Exact dimer ground states of a spin-½ chain with two dimers per cell

Each cell n ∈ ℤ has spins aₙ, bₙ, cₙ and dₙ of length ½ (ħ = 1), in that order. With Tₙ = aₙ + bₙ and Uₙ = cₙ + dₙ,

H = D + λV, D = Σₙ [0.5 Tₙ² + 0.5 Uₙ²], V = Σₙ [cₙ·Tₙ + 2 dₙ·Tₙ + dₙ·Uₙ₊₁].

Singlets on these dimers have energy 0. Bracket the range −λ₋ ≤ λ ≤ λ₊ in which no state is lower.

Bounds are rounded outwards (lower ones down, upper ones up). Percentages come from the printed bounds.

If C is a spin, or a sum of spins, outside a dimer of total spin T, and has length at most ℓ, then −r T²/2 ≤ C·T ≤ ℓ T²/2, with r = 1 for ℓ = ½ and ℓ + 1 otherwise, the triplet being the worst case. H ≥ 0 as long as each dimer's term in D pays for its terms in λV.

For λ > 0, the terms of V, grouped by dimer, obey (cₙ + dₙ)·Tₙ + dₙ·Tₙ ≥ −(2 + 1) Tₙ²/2 and dₙ₋₁·Uₙ ≥ −Uₙ²/2, so λ₊ ≥ 1/3. H is also the sum of the translates of

0.34 T₂² + 0.16 T₃² + 0.44 U₂² + 0.06 U₃² + λ[0.9 c₂·T₂ + 0.1 c₃·T₃ + 1.54 d₂·T₂ + 0.46 d₃·T₃ + 0.38 d₁·U₂ + 0.62 d₂·U₃],

which on d₁…d₃ first turns negative at |λ| = 0.6195 for total spin ½, 0.6221 for 3/2, 0.8240 for 5/2 and 1.5464 for 7/2 (and no sooner for any other), so λ₊ ≥ 0.619.

Any state with ⟨λV⟩ < 0 wins once |λ| > ⟨D⟩/|⟨V⟩|. Trial states that gained little or nothing are left out. As a product state that repeats every cell, couple a₁ with c₁ to a singlet, so that ⟨a₁·c₁⟩ = −3/4; likewise b₁ with d₁. Per cell this has ⟨D⟩ = 3/2 and ⟨V⟩ = −9/4, so λ₊ ≤ 2/3. The best state of a finite run, with singlets elsewhere, gives λ₊ ≤ 0.6270 on c₁…d₂ (total spin 0) and 0.6250 on c₁…d₃ (0). The shares printed above for d₁…d₃ are rounded, so its optimized bound below is higher. Sharing each term among its copies in a cluster, equally or optimally, gives these lower bounds on λ₊:

best cluster tried of each length | equal shares | optimized | short of 0.625 by | time
d₁…d₂ | 0.5819 | 0.5819 | 6.9% | 0.02 s
d₁…a₃ | 0.5819 | 0.5819 | 6.9% | 0.01 s
b₁…d₂ | 0.464 | 0.5819 | 6.9% | 0.02 s
a₁…d₂ | 0.542 | 0.606 | 3.0% | 0.03 s
d₁…d₃ | 0.5819 | 0.6222 | 0.45% | 0.08 s
d₁…a₄ | 0.5819 | 0.6222 | 0.45% | 0.1 s
b₁…d₃ | 0.516 | 0.6222 | 0.45% | 0.5 s
a₁…d₃ | 0.578 | 0.6223 | 0.43% | 3 s

So 0.6223 ≤ λ₊ ≤ 0.625. The lower bound comes from the row a₁…d₃, and the upper from the finite run c₁…d₃, by separate certificates that are not printed.

For λ < 0, the terms of −V, grouped by dimer, obey −(cₙ + dₙ)·Tₙ − dₙ·Tₙ ≥ −(1 + 1/2) Tₙ²/2 and −dₙ₋₁·Uₙ ≥ −(1/2) Uₙ²/2, so λ₋ ≥ 2/3. H is also the sum of the translates of

0.5 T₂² + 0.5 U₂² + λ[c₂·T₂ + 2 d₂·T₂ + d₁·U₂],

which on d₁…d₂ first turns negative at |λ| = 4.5820 for total spin ½, 2.0000 for 3/2 and 1.0000 for 5/2, so λ₋ ≥ 1.

As a product state that repeats every cell, point a₁, b₁, c₁, d₁ up. Per cell this has ⟨D⟩ = 2 and ⟨V⟩ = 2, so λ₋ ≤ 1. So λ₋ = 1 exactly.